Quantum free energy of a sextic double well at T = 2

With ħ and Boltzmann's constant 1, H = p²/2 + V on the whole line, and V = 4x⁶ − 3x². Bound F = −T ln Z, where Z = tr e^(−H/T).

Bounds are rounded outwards (lower ones down, upper ones up), and the gaps between them come from the printed numbers, unless stated otherwise.

Take a Gaussian state centred at 0 with variances 2/9 in x and 5/2 in p. By Wick, ⟨x⁶⟩ = 40/243 and ⟨x²⟩ = 2/9, so ⟨H⟩ = 5/4 + 160/243 − 2/3 = 1207/972. The variances' product is (n + ½)² = 5/9, and that Bose occupation n gives the entropy S = (n + 1)ln(n + 1) − n ln n ≈ 0.6180. Any state has ⟨H⟩ − TS ≥ F (Gibbs–Bogoliubov), so F ≤ 0.0058.

Oscillator states |n⟩ of frequency 10/3 have ⟨H⟩ = (27/100)n³ + (81/200)n² + (98/75)n + 703/1200, whose lowest values are 0.586, 2.568, 6.979, 15.441, 29.573. By Peierls's inequality their Boltzmann factors sum to at most Z, so all those with n ≤ 39 together give F ≤ −0.1052.

From below, V = (27/16)x² − 125/64 + P with P = (4x² + 5)(x² − 5/8)² ≥ 0. Dropping P lowers every level, and leaves a harmonic well with floor −125/64 and ω² = 27/8. The floor plus T ln(2 sinh(ω/2T)), about −1.9531 − 0.1001, gives F ≥ −2.0532.

Golden–Thompson, tr e^(A+B) ≤ tr e^A e^B, puts F above its classical value: Z ≤ √(T/2π) ∫e^(−V/T). The first factor is 0.5642, and interval arithmetic puts the integral at most 2.62392, so F ≥ −0.7847. Keeping ω²x²/2 with the kinetic energy, for ω = 5/2, Mehler's kernel gives Z ≤ √(ω/(2π sinh(ω/T))) ∫exp((κx² − V)/T) with κ = ω²/2 − Tω tanh(ω/2T) ≈ 0.3520. The first factor is 0.49838, and with κ unrounded the integral is at most 2.805105, so F ≥ −0.6701.

Jensen's inequality for paths about their centroid (Feynman–Hibbs) smears V with variance 1/(12T) = 1/24 into 4x⁶ + (5/2)x⁴ − (43/16)x² − 139/1152. The same formula then bounds Z from below, with an integral of at least 2.1198, so F ≤ −0.3579. Binding paths to their centroid with frequency ω = 9/2 (Feynman–Kleinert) cuts the variance to v = (T/ω²)(u coth u − 1) ≈ 0.038527, where u = ω/2T, and adds T ln(sinh u/u) − ω²v/2 ≈ 0.0153. The potential is then about 4x⁶ + 2.312x⁴ − 2.733x² − 0.09685. Unrounded, it gives an integral of at least 2.1361, so F ≤ −0.3732.

Another split, picked for its gap in a larger basis, is V = (55/3)x² − 512/27 + P with P = (4x² + 32/3)(x² − 4/3)². Now keep P, and let Π project on the harmonic well's lowest states. The levels of ΠHΠ bound F from above. Replacing P by the smaller PΠ(ΠPΠ)⁻¹ΠP (Bazley–Fox) bounds it from below, and changes only finitely many harmonic levels, so the rest sum exactly. Gaps are relative to the estimated mean energy above V's minimum, Δ ≈ 2.11.
states | F ≥ | F ≤ | gap/Δ | time
2 | −4.748 | 0.847 | 265% | <0.01 s
4 | −0.567 | −0.204 | 17% | <0.01 s
6 | −0.416 | −0.391 | 1.2% | <0.01 s
8 | −0.411 | −0.398 | 0.62% | <0.01 s
12 | −0.40762 | −0.40711 | 0.024% | <0.01 s
16 | −0.407538 | −0.407514 | 0.0011% | <0.01 s
24 | −0.4075329 | −0.4075326 | 1.4×10⁻⁵% | <0.01 s
With 12 states the first levels lie in [0.3282, 0.3286], [2.2663, 2.2666], [5.984, 5.990], [10.633, 10.640], [16.06, 16.14]. With the first split, 12 states would leave an unrounded gap of 3.8% of Δ. That split's harmonic bound beats the first row's lower bound.

These are the bounds on F over a range of temperatures, with each simple method's parameters chosen anew.
T | harmonic: F ≥ | classical: F ≥ | Mehler: F ≥ | 24 states | Gaussian: F ≤ | Peierls: F ≤ | Hibbs: F ≤ | Kleinert: F ≤
8 | −11.738 | −8.135 | −8.046 | [−7.917, −7.916] | −6.638 | −7.229 | −7.911 | −7.912
4 | −4.733 | −2.650 | −2.548 | [−2.363, −2.362] | −1.631 | −1.927 | −2.346 | −2.351
2 | −2.054 | −0.785 | −0.671 | [−0.408, −0.407] | 0.006 | −0.105 | −0.357 | −0.373
1 | −1.114 | −0.296 | −0.178 | [0.190, 0.191] | 0.436 | 0.419 | 0.322 | 0.273
1/2 | −0.828 | −0.297 | −0.176 | [0.318, 0.319] | 0.498 | 0.497 | 0.621 | 0.458